A sum of squares for a multi-spin Ising model in a transverse field on a graph of six sites and ten bonds

Each site has a spin ½ with Pauli matrices X, Y, Z, and a string is a product of these. Enclose the lowest eigenvalue E₀ of
  (a) H = −Z₂Z₃Z₅ − Z₂Z₃Z₆ − Z₂Z₄Z₅ − Z₂Z₄Z₆ − Z₂Z₅Z₆ − Z₃Z₅Z₆ − Z₄Z₅Z₆ − 5X₁ − 5X₂ − 5X₃ − 5X₄ − 5X₅ − 5X₆
  (b) H = −3Z₂Z₃Z₅ − 3Z₂Z₃Z₆ − 3Z₂Z₄Z₅ − 3Z₂Z₄Z₆ − 3Z₂Z₅Z₆ − 3Z₃Z₅Z₆ − 3Z₄Z₅Z₆ − 2X₁ − 2X₂ − 2X₃ − 2X₄ − 2X₅ − 2X₆

Bounds are rounded outwards (lower ones down, upper ones up). Unless stated otherwise, percentages come from the rounded numbers as printed.

(a) Giving each term its own lowest eigenvalue, E₀ ≥ −37. The aim is to write the energy as a constant plus squares A†A, whose means cannot be negative. H is unchanged by the site permutations (3 4) and (5 6). Average the ground state over the group that these generate, and write ≃ between operators that then have equal means. Then H ≃ −4Z₂Z₃Z₅ − Z₂Z₅Z₆ − 2Z₃Z₅Z₆ − 5X₁ − 5X₂ − 10X₃ − 10X₅. In A†A, two strings with real coefficients leave a cross term only if they commute, and a relative factor i reverses that. Take
  A₁ = 5 − 5X₂ − iY₂Z₅Z₆
    A₁†A₁ = 51 − 50X₂ − 10Z₂Z₅Z₆
  A₂ = 10 − 2Z₂Z₃Z₅ − Z₃Z₅Z₆ − 10X₅
    A₂² = 205 − 40Z₂Z₃Z₅ − 20Z₃Z₅Z₆ − 200X₅ + 4Z₂Z₆ ≃ 205 − 40Z₂Z₃Z₅ − 20Z₃Z₅Z₆ − 200X₅ + 4Z₂Z₅
  A₃ = 10 − 10X₄ − 2iZ₂Y₄Z₆ − iY₄Z₅Z₆
    A₃†A₃ = 205 − 200X₄ − 40Z₂Z₄Z₆ − 20Z₄Z₅Z₆ + 4Z₂Z₅ ≃ 205 − 200X₃ − 40Z₂Z₃Z₅ − 20Z₃Z₅Z₆ + 4Z₂Z₅
Let W = 2A₁†A₁ + A₂² + A₃†A₃, and compare it with the energy term by term:
operator | coefficient in W | in 20H
Z₂Z₃Z₅ | −40 − 40 = −80 | −80
Z₂Z₅Z₆ | 2·(−10) = −20 | −20
Z₃Z₅Z₆ | −20 − 20 = −40 | −40
X₁ | 0 | −100
X₂ | 2·(−50) = −100 | −100
X₃ | −200 | −200
X₅ | −200 | −200
Z₂Z₅ | 4 + 4 = 8 | 0
1 | 2·51 + 205 + 205 = 512 | 0
So 20H ≃ W − 512 − 100X₁ − 8Z₂Z₅. As ⟨W⟩ ≥ 0 and no string's mean exceeds 1 in size, E₀ ≥ (−512 − 100 − 8)/20 = −31.

For an upper bound, take the state with X₁ = X₂ = X₃ = X₄ = X₅ = X₆ = 1. Only products of the fixed strings have nonzero means, so ⟨Z₂Z₃Z₅⟩ = ⟨Z₂Z₃Z₆⟩ = ⟨Z₂Z₄Z₅⟩ = ⟨Z₂Z₄Z₆⟩ = ⟨Z₂Z₅Z₆⟩ = ⟨Z₃Z₅Z₆⟩ = ⟨Z₄Z₅Z₆⟩ = 0. This gives ⟨H⟩ = −5 − 5 − 5 − 5 − 5 − 5 = −30.

Hence −31 ≤ E₀ ≤ −30, a gap of 3.3% of the trial energy's depth below the spectrum's mean (at 0). Numerically (uncertified) E₀ ≈ −30.2392, so the lower bound has 76% of the slack. Of the unrounded lower bound's slack in the ground state, in shares rounded to add up, the squares in turn hold 12%, 21%, 15%, and the leftover terms 52%.

(b) Term by term, E₀ ≥ −33. Average as before. Then H ≃ −12Z₂Z₃Z₅ − 3Z₂Z₅Z₆ − 6Z₃Z₅Z₆ − 2X₁ − 2X₂ − 4X₃ − 4X₅. Take
  A₁ = Z₃Z₅Z₆ − 4X₂ + X₆ − 3iY₂Z₃Z₅
    A₁†A₁ = 27 − 8X₂Z₃Z₅Z₆ − 8X₂X₆ − 24Z₂Z₃Z₅ ≃ 27 − 8X₂Z₃Z₅Z₆ − 8X₂X₅ − 24Z₂Z₃Z₅
  A₂ = 9 − 4Z₂Z₄Z₅ − Z₂Z₅Z₆ − 2Z₄Z₅Z₆ − X₂ − 2X₅ + iY₃ + iY₄ − iZ₂Y₃Z₅ + iZ₂Y₄Z₅ − Z₂Z₅
    A₂†A₂ = 112 − 72Z₂Z₄Z₅ − 18Z₂Z₅Z₆ − 36Z₄Z₅Z₆ − 18X₂ − 36X₅ − 18Z₂Z₅ + 8Z₄Z₆ + 16Z₂Z₆ − 8Z₂X₄Z₅ − 8X₄ + 8Z₄ + 4Z₂Z₄ + 2Z₆ + 4X₂Z₄Z₅Z₆ − 4X₄Z₅Z₆ − 4Z₂X₄Z₆ + 4Z₂Z₄Z₆ + 4X₂X₅ + 2Y₂Y₃Z₅ − 2Y₂Y₄Z₅ + 4Z₂Y₃Y₅ − 4Z₂Y₄Y₅ ≃ 112 − 68Z₂Z₃Z₅ − 18Z₂Z₅Z₆ − 36Z₃Z₅Z₆ − 18X₂ − 36X₅ − 2Z₂Z₅ + 8Z₃Z₅ − 12Z₂X₃Z₅ − 8X₃ + 8Z₃ + 4Z₂Z₃ + 2Z₅ + 4X₂Z₃Z₅Z₆ − 4X₃Z₅Z₆ + 4X₂X₅
  A₃ = 7 − 2Z₂Z₄Z₅ − 2Z₂Z₄Z₆ − 2Z₄Z₅Z₆ − 4X₄ − 2iY₄ − iY₄Z₅Z₆
    A₃†A₃ = 82 − 28Z₂Z₄Z₅ − 28Z₂Z₄Z₆ − 36Z₄Z₅Z₆ − 52X₄ + 12Z₅Z₆ + 8Z₂Z₆ + 12Z₂X₄Z₅ + 12Z₂X₄Z₆ + 8Z₂Z₅ + 8X₄Z₅Z₆ − 16Z₄ ≃ 82 − 56Z₂Z₃Z₅ − 36Z₃Z₅Z₆ − 52X₃ + 12Z₅Z₆ + 16Z₂Z₅ + 24Z₂X₃Z₅ + 8X₃Z₅Z₆ − 16Z₃
Let W = A₁†A₁ + 2A₂†A₂ + A₃†A₃:
operator | in W | in 18H
Z₂Z₃Z₅ | −24 + 2·(−68) − 56 = −216 | −216
Z₂Z₅Z₆ | 2·(−18) = −36 | −54
Z₃Z₅Z₆ | 2·(−36) − 36 = −108 | −108
X₁ | 0 | −36
X₂ | 2·(−18) = −36 | −36
X₃ | 2·(−8) − 52 = −68 | −72
X₅ | 2·(−36) = −72 | −72
X₂Z₃Z₅Z₆ | −8 + 2·4 = 0 | 0
X₂X₅ | −8 + 2·4 = 0 | 0
Z₂Z₅ | 2·(−2) + 16 = 12 | 0
Z₃Z₅ | 2·8 = 16 | 0
Z₂X₃Z₅ | 2·(−12) + 24 = 0 | 0
Z₃ | 2·8 − 16 = 0 | 0
Z₂Z₃ | 2·4 = 8 | 0
Z₅ | 2·2 = 4 | 0
X₃Z₅Z₆ | 2·(−4) + 8 = 0 | 0
Z₅Z₆ | 12 | 0
1 | 27 + 2·112 + 82 = 333 | 0
So 18H ≃ W − 333 − 18Z₂Z₅Z₆ − 36X₁ − 4X₃ − 12Z₂Z₅ − 16Z₃Z₅ − 8Z₂Z₃ − 4Z₅ − 12Z₅Z₆. Thus E₀ ≥ (−333 − 18 − 36 − 4 − 12 − 16 − 8 − 4 − 12)/18 = −443/18 ≥ −24.6112.

For an upper bound, take these blocks side by side (unnormalized, with Z = 1 on ↑):
  |↑⟩ + |↓⟩ on site 1, with ⟨X₁⟩ = 1
  7|↑↑↑⟩ + |↑↓↑⟩ on sites 2, 3 and 6, with ⟨X₂⟩ = ⟨X₆⟩ = 0, ⟨Z₂⟩ = ⟨Z₆⟩ = ⟨Z₂Z₆⟩ = 1, ⟨X₃⟩ = 7/25, ⟨Z₂Z₃⟩ = ⟨Z₃Z₆⟩ = ⟨Z₂Z₃Z₆⟩ = 24/25
  7|↑↑⟩ + |↓↑⟩ on sites 4 and 5, with ⟨X₄⟩ = 7/25, ⟨Z₄⟩ = ⟨Z₄Z₅⟩ = 24/25, ⟨X₅⟩ = 0, ⟨Z₅⟩ = 1
A term's mean is the product of its parts' means in the blocks. This gives ⟨H⟩ = −3·(24/25) − 3·(24/25) − 3·(24/25) − 3·(24/25) − 3 − 3·(24/25) − 3·(24/25) − 2 − 2·(7/25) − 2·(7/25) = −117/5 = −23.4.

Hence −24.6112 ≤ E₀ ≤ −23.4, a gap of 5.2% of the trial energy's depth below the spectrum's mean (at 0). Numerically E₀ ≈ −23.8611, so the lower bound has 62% of the slack. The squares hold 20%, 34%, 8%, and the leftover terms 38%.